TM gap above band 4 of a centred rectangular photonic crystal of round rods, with plane group cm

Light in the plane of an infinite crystal obeys −∇²E = (2πν)² εE, for the field perpendicular to the plane, where ν is 1 over the vacuum wavelength. The cell is spanned by perpendicular vectors of lengths 1 and 1.25, with the extra translation (1/2, 1/2). With centres in fractional coordinates, ε = 12 in discs of radius 0.1 centred at (0.15, 3/4) and (0.35, 1/4); ε = 12 in discs of radius 0.07 centred at (0.2, 0) and (0.3, 1/2); and ε = 1 elsewhere. Bound max ν₄(k) and min ν₅(k) over the Brillouin zone.

Bounds, including that on |k|, are rounded outwards (lower ones down, upper ones up). So are the percentages that bound gap/midgap, which come from the printed bounds on ν.

Wave vectors are listed in the reciprocal basis, so exp(2πi G·r) is periodic for integers G = (h, j) with h + j even, and |G|² = h² + 0.64j². The discs fill f = 4×π×0.1²/1.25 ≈ 0.10053 and 4×π×0.07²/1.25 ≈ 0.04926 of the cell. So ε has mean 2.648 and Fourier coefficients 11 × Σ f F S, where F = 2J₁(x)/x at x = 2π|G| × radius, and S is the mean of exp(−2πi G·r) over the centres. These are the first few, with each entry calculated from unrounded values:

G | G² | x | F | S | coefficient
(1, 1) | 1.64 | 0.80, 0.56 | 0.921, 0.961 | 0.588i, 0.309 | 0.161 + 0.599i
(0, 2) | 2.56 | 1.01, 0.70 | 0.879, 0.939 | −1, 1 | −0.463
(2, 0) | 4 | 1.26, 0.88 | 0.815, 0.906 | −0.309, −0.809 | −0.676
(2, 2) | 6.56 | 1.61, 1.13 | 0.709, 0.850 | 0.309, −0.809 | −0.130
(1, 3) | 6.76 | 1.63, 1.14 | 0.702, 0.845 | −0.588i, 0.309 | 0.142 − 0.456i
(3, 1) | 9.64 | 1.95, 1.37 | 0.594, 0.784 | −0.951i, −0.809 | −0.344 − 0.625i
(0, 4) | 10.24 | 2.01, 1.41 | 0.573, 0.772 | 1, 1 | 1.052

Write [g] for a function's matrix in the kept plane waves. Ritz's method, with [ε], gives upper bounds. By Cauchy–Schwarz, multiplication by a positive g is at least the operator that is [1/g]⁻¹ on those waves and 0 on the rest. Apply that to g = c − ε, with a constant c > 12. The omitted waves then decouple and see ε = c. So replacing [ε] by c − [1/g]⁻¹ gives lower bounds, so long as each omitted wave has |k + G|² ≥ cν².

Symmetry and time reversal leave 1/4 of the zone, a quadrilateral with corners Γ = (0, 0), (0, 1), (41/50, 0) and (9/50, 1). There |k| ≤ 0.820, so c = (least omitted |G| − 0.820)²/1.06², rounded down, serves up to ν = 1.06. Where a coarse search puts the edges:

waves | next G² | c | ν₄ at (0, 1) | ν₅ at (0, 1) | time
17 | 9.64 | 4.64 | ≤ 0.790, no lower bound | ≤ 0.870, no lower bound | 5 ms
41 | 23.04 | 14 | [0.653, 0.755] | [0.715, 0.858] | 11 ms
131 | 66.56 | 47.9 | [0.7334, 0.7414] | [0.8353, 0.8430] | 73 ms
349 | 179.84 | 141 | [0.7392, 0.7408] | [0.8406, 0.8421] | 0.8 s

With 349 waves, the symmetry points and corners have:

k | vacuum ν² | ν₄ | ν₅
Γ | 0, 41/25 (×4) | [0.661, 0.664] | [0.952, 0.956]
(1/2, 1/2) | 0.41 (×2), 1.69 (×2), 2.41 (×2) | [0.675, 0.678] | [0.995, 0.998]
(0, 1) | 16/25 (×2), 1 (×2), 89/25 (×4) | [0.739, 0.741] | [0.840, 0.843]
(41/50, 0) | 0.67 (×3), 1.39, 3.23 (×2) | [0.733, 0.735] | [0.865, 0.868]

The quadratic form is convex in k. So on a triangle, the top Ritz value in the centre's four lowest states is greatest at a corner, and bounds ν₄ from above. Five triangles give ν₄ ≤ 0.7626:

corners | its ν there
Γ, (0, 1), (9/50, 1) | 0.7497, 0.7626, 0.7596
Γ, (41/100, 0), (1/2, 1/2) | 0.7094, 0.7063, 0.7059
Γ, (1/2, 1/2), (9/100, 1/2) | 0.7016, 0.7025, 0.7160
(9/100, 1/2), (1/2, 1/2), (9/50, 1) | 0.7198, 0.6936, 0.7591
(41/100, 0), (41/50, 0), (1/2, 1/2) | 0.7084, 0.7536, 0.7018

For ν₅, take the lower-bound form, replace it by its tangent in k at the centre, and add a large penalty, of rank four, on its own four lowest states there. The least eigenvalue is then at most ν₅², and concave in k, so it's least at a corner. Five triangles give ν₅ ≥ 0.7974:

corners | its ν there
Γ, (0, 1), (9/50, 1) | 0.8523, 0.7974, 0.8128
Γ, (41/100, 0), (1/2, 1/2) | 0.9095, 0.9771, 0.9548
Γ, (1/2, 1/2), (9/100, 1/2) | 0.9117, 0.9508, 0.8992
(9/100, 1/2), (1/2, 1/2), (9/50, 1) | 0.8851, 0.9733, 0.8288
(41/100, 0), (41/50, 0), (1/2, 1/2) | 0.9734, 0.8303, 0.9743

Now bisect the worst cell repeatedly, each half keeping its parent's bound if that is better.

triangles | max ν₄ ≤ | min ν₅ ≥ | gap/midgap ≥ | time
2 + 2 | 0.8234 | 0.7156 | not proved | 0.8 s
5 + 5 | 0.7626 | 0.7974 | 4.4% | 2.8 s
20 + 20 | 0.7429 | 0.8381 | 12.0% | 9.4 s
80 + 80 | 0.7408 | 0.8406 | 12.6% | 36 s

So 0.7408 < ν < 0.8406 has no TM mode. Conversely ν₄ ≥ 0.7392 at (0, 1) and ν₅ ≤ 0.8421 there too, which encloses both edges and limits the ratio to 13.1%. Before rounding, the cutoff's uncertainty in those two levels makes up nearly all of the enclosures' combined width. Those two Ritz states hold 93% and 37% of their electric energy where ε = 12.

TE modes fill this gap: band 3 runs from below 0.733 at (41/50, 0) to above 0.986 at (1/2, 1/2).

With 143 waves and other sizes:

radius | max ν₄ | min ν₅
0.085, 0.055 | [0.817, 0.834] | [0.891, 0.899]
0.095, 0.065 | [0.755, 0.769] | [0.854, 0.864]
0.105, 0.075 | [0.708, 0.719] | [0.808, 0.820]
0.115, 0.085 | [0.672, 0.681] | [0.758, 0.771]

Raising ε anywhere lowers every frequency, so 0.769 < ν < 0.808 stays free of TM modes even if each radius errs independently by up to 0.005.